19 + 2 unequal charges on the sphere S² with the Coulomb repulsion 1/r

21 classical particles lie on the unit sphere in ℝ³: 19 of kind A with charge q = 1 and 2 of kind B with charge q = 2. A pair at chord distance r has the energy qq′ times 1/r. Enclose the lowest total energy E₀.

Bounds are rounded outwards (lower ones down, upper ones up). Unless stated otherwise, gaps come from the printed bounds, and shares of the gap are rounded so that they add up.

With t = x·y = 1 − r²/2, two unit charges have f(t) = 1/(2 − 2t)^(1/2). The zonal polynomials of S² are P₁ = t, P₂ = (3t² − 1)/2, P₃ = (5t³ − 3t)/2, P₄ = (35t⁴ − 30t² + 3)/8, … By the addition theorem, Σ_ij z_i z_j P_k(t_ij) ≥ 0 for any weights z.

First take z = q. Then any h = Σ c_k P_k ≤ f with c₁, c₂, … ≥ 0 gives E₀ ≥ [529c₀ − 27h(1)]/2, as Σq = 23 and Σq² = 27. That is the Delsarte–Yudin problem for M = 529/27 ≈ 19.593 equal particles. If their low multipoles vanished, a particle's partners would have Σ t^j = M⟨t^j⟩ − 1, with the uniform average ⟨t^j⟩, that is −1, 5.5309, −1, 2.9185, −1, 1.7989, … The best h of degree m touches f at the nodes t of their Gauss or Radau rule, with weights w, and proves 13.5 Σ w f. The table uses the unrounded t and w.
m | t (w) | f(t) | lower bound
1 | −0.054 (18.59) | 0.6888 | 172.8
2 | −1 (4.6), 0.258 (13.99) | 0.5000, 0.8206 | 186.0
3 | −0.607 (9.12), 0.479 (9.47) | 0.5578, 0.9794 | 193.92
4 | −1 (1.99), −0.349 (9.24), 0.573 (7.36) | 0.5000, 0.6088, 1.082 | 196.88
5 | −0.802 (4.79), −0.112 (7.89), 0.631 (5.91) | 0.5268, 0.6706, 1.164 | 198.33
6 | −1 (0.96), −0.661 (5.26), −0.011 (6.97), 0.649 (5.41) | 0.5000, 0.5487, 0.7033, 1.193 | 198.673

A single h touches f at the same t for all pairs, whatever their charges. Instead give pairs of the kinds a and b their own h_ab = c_ab + Σ G_k[a, b] P_k ≤ f. If the matrices G_k are positive semidefinite, each multipole term T_k = ½ Σ_ij q_i q_j G_k[a_i, a_j] P_k(t_ij) is nonnegative, and E is a constant plus Σ_pairs qq′(f − h_ab) + Σ T_k. A certificate of degree 4, checked in interval arithmetic, is
h_AA = 0.84858 + 0.5853 P₁ + 0.357 P₂ + 0.189 P₃ + 0.0686 P₄
h_AB = 0.8393 + 0.5484 P₁ + 0.3092 P₂ + 0.1429 P₃ + 0.0427 P₄
h_BB = 0.82745 + 0.5139 P₁ + 0.2679 P₂ + 0.1081 P₃ + 0.0266 P₄
The G_k pass an exact positivity test, with determinants 4.3×10⁻⁵, 3.6×10⁻⁵, 1.0×10⁻⁵, 1.5×10⁻⁶. The constant is qq′c_ab for each pair, less ½q² Σ_k G_k[a, a] for each particle:
E₀ ≥ 171 × 0.84858 + 76 × 0.8393 + 4 × 0.82745 − 9.5 × 1.1999 − 4 × 0.9165 = 197.13873.

Semidefinite programs give the best certificates. The middle columns are the dual optimum's nearest shell with at least 0.05 partners, as t (partners), and are uncertified.
degree | A around A | A around B | B around B | lower bound | seconds
1 | −0.038 (18) | −0.085 (19) | −0.135 (1) | 172.9 | 0.09
2 | 0.28 (13.62) | 0.212 (13.9) | 0.139 (1) | 186.1 | 0.1
4 | 0.604 (7.06) | 0.499 (7.83) | 0.379 (0.48) | 197.14 | 0.2
6 | 0.693 (4.82) | 0.548 (7.13) | −0.886 (1) | 199.178 | 0.3
8 | 0.694 (4.72) | 0.58 (6.3) | −0.244 (0.5) | 199.286 | 0.4
13 | 0.696 (4.64) | 0.578 (6.34) | −0.257 (1) | 199.305 | 0.7
22 | 0.696 (4.64) | 0.578 (6.33) | −0.261 (1) | 199.305 | 1.2

The best of 800 numerical descents (point group Cs) has its nearest pairs in these ranges (up to four in a row).
pairs | t (partners) | energy of all such pairs
A around A | 0.75 to 0.62 (4.32), 0.56 to 0.54 (0.53), 0.38 to 0.33 (0.53), 0.26 to −0.22 (6.32) | 139.473
A around B | 0.61 to 0.55 (5), 0.05 (1), −0.04 to −0.13 (5.5), −0.38 (0.5) | 56.156
B around B | 0.45 (1) | 3.822
So 199.305 ≤ E₀ ≤ 199.451. Relative to the correlation energy (the 51.55 saved over random positions), the gap is 1.5% with a single h of degree 6, and with matrices 52% at degree 1, 26% at 2, 4.5% at 4, 0.53% at 6, 0.32% at 8, 0.28% at 13 and 0.28% at 22.

From unrounded values, the last gap comes from f − h on AA pairs (41%), f − h on AB pairs (14%), T₁₀ (9%), T₇ (8%) and other terms, each no larger (28% in all). In the degree-22 certificate, the top eigenvectors of G₁, G₂, …, times the charges, weight a B 1.82, 1.63, 1.39, 1.09, 0.7, 0.13 times as much as an A, against the charge ratio 2.